The Lipkin–Meshkov–Glick model with 100 fermions: bounds from sums of squares

100 fermions occupy two 100-fold levels a distance 120 apart, in the multiplet of largest quasi-spin. They have the pair-scattering term −(S₊² + S₋²)/2, an exchange term 0.5 (S_x² + S_y²) and a one-body mixing −5 S_x. On the 101 states of S = 50, with [S_x, S_y] = iS_z,
H = −0.5 S_x² + 1.5 S_y² − 5 S_x + 120 S_z.
Bound the lowest eigenvalue E.

Bounds are rounded outwards (lower ones down, upper ones up). Gaps come from the printed numbers, unless stated otherwise.

A coherent state along the unit vector n has ⟨S_x²⟩ = 2475 n_x² + 25, so ⟨H⟩ = −1237.5 n_x² + 3712.5 n_y² − 250 n_x + 6000 n_z + 25. At n = (0.07, 0, −√0.9951), E ≤ −5983.8. At the unrounded minimum the curvatures of ⟨H⟩/S are 71.05 and 268.8, so harmonic fluctuations would lower its −5983.85 by (√268.8 − √71.05)²/4, to −5999.71 (uncertified). With m the projection on the unrounded best n, the states m = 49 and 48 lie 170 and 339 above m = 50, and |⟨50|H|48⟩| ≈ 70.3. Mixing m ≥ 48 gives E ≤ −5997.84, m ≥ 46 gives E ≤ −5999.60 and m ≥ 42 gives E ≤ −5999.84.

Berezin–Lieb. H is an integral over coherent-state projectors, which resolve the identity, of a function found by S_x → 51 n_x and S_x² → 51·51.5 n_x² − 25.5. So E is at least that function's minimum on the sphere. The function is −1313.25 n_x² + 3939.75 n_y² − 255 n_x + 6120 n_z − 25.5. Adding 3073.005 (n² − 1) and completing squares, E ≥ −25.5 − 3073.005 − 127.5²/1759.755 − 3060²/3073.005 ≥ −6154.8.

Real squares. Adding 1.19 times the Casimir S_x² + S_y² + S_z² = 2550 gives H + 3034.5 = 0.69 S_x² + 2.69 S_y² + 1.19 S_z² − 5 S_x + 120 S_z. Completing each square, E ≥ −3034.5 − 2.5²/0.69 − 60²/1.19 ≥ −6068.8. Equality would need the sharp values S_x ≈ 3.62, S_y = 0 and S_z ≈ −50.4, against ΔS_x ΔS_y ≥ |⟨S_z⟩|/2 ≈ 25.2.

Complex squares are positive too, and bring in the commutators:
A = 0.692 S_x − 1.36 iS_y − 2.425, A†A = 0.478864 S_x² + 1.8496 S_y² − 3.3562 S_x + 0.94112 S_z + 5.880625,
B = 1.192 S_z − 0.15 iS_y + 59.32, B†B = 0.0225 S_y² + 1.420864 S_z² − 0.1788 S_x + 141.41888 S_z + 3518.8624.
With 1.192 times the Casimir,
H + 3039.6 = 0.692 S_x² + 2.692 S_y² + 1.192 S_z² − 5 S_x + 120 S_z = A†A/0.692 + B†B/1.192 + r S_y² − 2.425²/0.692 − 59.32²/1.192,
where r = 2.692 − 1.36²/0.692 − 0.15²/1.192 ≈ 0.00029 > 0. So E ≥ −3039.6 − 2.425²/0.692 − 59.32²/1.192 ≥ −6000.17.

Diagonalization gives E ≤ −5999.8463, which is about 16.0 below the best coherent state's −5983.85. Gaps are shares of that 16.0. The ground state's unrounded moments give ⟨A†A/0.692⟩ ≈ 0.012, ⟨B†B/1.192⟩ ≈ 0.30 and ⟨r S_y²⟩ ≈ 0.0038. The best sums of squares of polynomials of degree d in the spin give these bounds, beside the (uncertified) moments of their dual solutions. Each row has its own certificate, which isn't printed, so d = 1 can beat the rounded squares above.
d | operators | E ≥ | gap | ⟨S_x²⟩ | ⟨S_y²⟩ | ⟨S_z²⟩ | ⟨S_x⟩ | ⟨S_z⟩ | time
1 | 4 | −6000.1578 | 1.9% | 61.06 | 12.67 | 2476.27 | 3.49 | −49.76 | 20 ms
2 | 9 | −5999.8464 | 0.00063% | 60.34 | 12.86 | 2476.80 | 3.49 | −49.76 | 80 ms
exact | – | −5999.8464 | – | 60.34 | 12.86 | 2476.80 | 3.49 | −49.76 | –

For other spins, with the linear terms multiplied by S/50, the energy, that scale and each method's gap are below. The row S = 50 uses the figures above, and the others unrounded ones.
S | E ≤ | scale | Berezin–Lieb | real squares | d = 1 | d = 2
25/2 | −373.1 | 3.88 | 1011% | 442% | 7.9% | ≤0.01%
25 | −1497.6 | 7.92 | 983% | 434% | 3.9% | ≤0.01%
50 | −5999.8 | 16.0 | 968% | 431% | 1.9% | 0.00063%
100 | −24017.6 | 32.2 | 962% | 429% | 0.97% | ≤0.01%